A nuclear rotor with a frozen quasiparticle at spin 41/2: bounds from sums of squares

A rigid core with rotational constants a_k = 3, 6, 1 carries a fixed angular momentum j = (0, 0, 13/2). Its energy is Σ a_k (S_k − j_k)², less the constant 42.25. On the 42 states of S = 41/2, with [S_x, S_y] = iS_z,
H = 3 S_x² + 6 S_y² + S_z² − 13 S_z.
Bound the lowest eigenvalue E.

Bounds are rounded outwards (lower ones down, upper ones up). Gaps and percentages come from the printed numbers, unless stated otherwise.

A coherent state along the unit vector n has ⟨S_x²⟩ = 410 n_x² + 10.25, so ⟨H⟩ = 1230 n_x² + 2460 n_y² + 410 n_z² − 266.5 n_z + 102.5. At n = (0, 0, 1), E ≤ 246.00. At the unrounded minimum the curvatures of ⟨H⟩/S are 93.00 and 213.0, so harmonic fluctuations would lower its 246.000 by (√213.0 − √93.00)²/4, to 239.872 (uncertified). With m the projection on the unrounded best n, the states m = 39/2 and 37/2 lie 153 and 299 above m = 41/2, and |⟨41/2|H|37/2⟩| ≈ 43.0. Mixing m ≥ 37/2 gives E ≤ 239.952, m ≥ 33/2 gives E ≤ 239.595, m ≥ 25/2 gives E ≤ 239.576 and m ≥ 9/2 gives E ≤ 239.575.

Berezin–Lieb. H is an integral over coherent-state projectors, which resolve the identity, of a function found by S_x → 21.5 n_x and S_x² → 21.5·22 n_x² − 10.75. So E is at least that function's minimum on the sphere. The function is 1419 n_x² + 2838 n_y² + 473 n_z² − 279.5 n_z − 107.5. Adding −331.1 (n² − 1) and completing squares, E ≥ −107.5 + 331.1 − 139.75²/141.9 ≥ 85.96.

Real squares. Adding −0.69 times the Casimir S_x² + S_y² + S_z² = 440.75 gives H − 304.1175 = 2.31 S_x² + 5.31 S_y² + 0.31 S_z² − 13 S_z. Completing each square, E ≥ 304.1175 − 6.5²/0.31 ≥ 167.82. Equality would need the sharp values S_x = 0, S_y = 0 and S_z ≈ 21.0, against ΔS_x ΔS_y ≥ |⟨S_z⟩|/2 ≈ 10.5.

Complex squares are positive too, and bring in the commutators:
A = 2.2342 S_x + 3.4196 iS_y, A†A = 4.99164964 S_x² + 11.69366416 S_y² − 7.64007032 S_z,
B = 0.2342 S_z − 4.7902, B†B = 0.05484964 S_z² − 2.24372968 S_z + 22.94601604.
With −0.7658 times the Casimir,
H − 337.52635 = 2.2342 S_x² + 5.2342 S_y² + 0.2342 S_z² − 13 S_z = A†A/2.2342 + B†B/0.2342 + r S_y² − 4.7902²/0.2342,
where r = 5.2342 − 3.4196²/2.2342 ≈ 0.00026 > 0. So E ≥ 337.52635 − 4.7902²/0.2342 ≥ 239.550.

Diagonalization gives E ≤ 239.57500, which is about 6.43 below the best coherent state's 246.000. Gaps are shares of that 6.43. The ground state's unrounded moments give ⟨A†A/2.2342⟩ ≈ 9.8×10⁻⁵, ⟨B†B/0.2342⟩ ≈ 0.023 and ⟨r S_y²⟩ ≈ 0.0018. The harmonic estimate is too high by 4.6%. The best sums of squares of polynomials of degree d in the spin give these bounds, beside the (uncertified) moments of their dual solutions. Each row has its own certificate, which isn't printed, so d = 1 can beat the rounded squares above.
d | operators | E ≥ | gap | ⟨S_x²⟩ | ⟨S_y²⟩ | ⟨S_z²⟩ | ⟨S_z⟩ | time
1 | 4 | 239.55194 | 0.36% | 15.65 | 6.68 | 418.41 | 20.46 | 20 ms
2 | 9 | 239.57498 | 0.00031% | 15.63 | 6.69 | 418.43 | 20.45 | 60 ms
exact | – | 239.57499 | – | 15.63 | 6.69 | 418.43 | 20.45 | –

For other spins, with the linear terms multiplied by S/20.5, the energy, that scale and each method's gap are below. The row S = 41/2 uses the figures above, and the others unrounded ones.
S | E ≤ | scale | Berezin–Lieb | real squares | d = 1 | d = 2
5 | 29.96 | 1.69 | 2369% | 1027% | ≤0.01% | ≤0.01%
10 | 78.38 | 3.21 | 2389% | 1088% | 0.50% | ≤0.01%
41/2 | 239.58 | 6.43 | 2389% | 1116% | 0.36% | 0.00031%
41 | 786.79 | 12.7 | 2390% | 1130% | 0.21% | ≤0.01%
82 | 2803.70 | 25.3 | 2388% | 1137% | 0.11% | ≤0.01%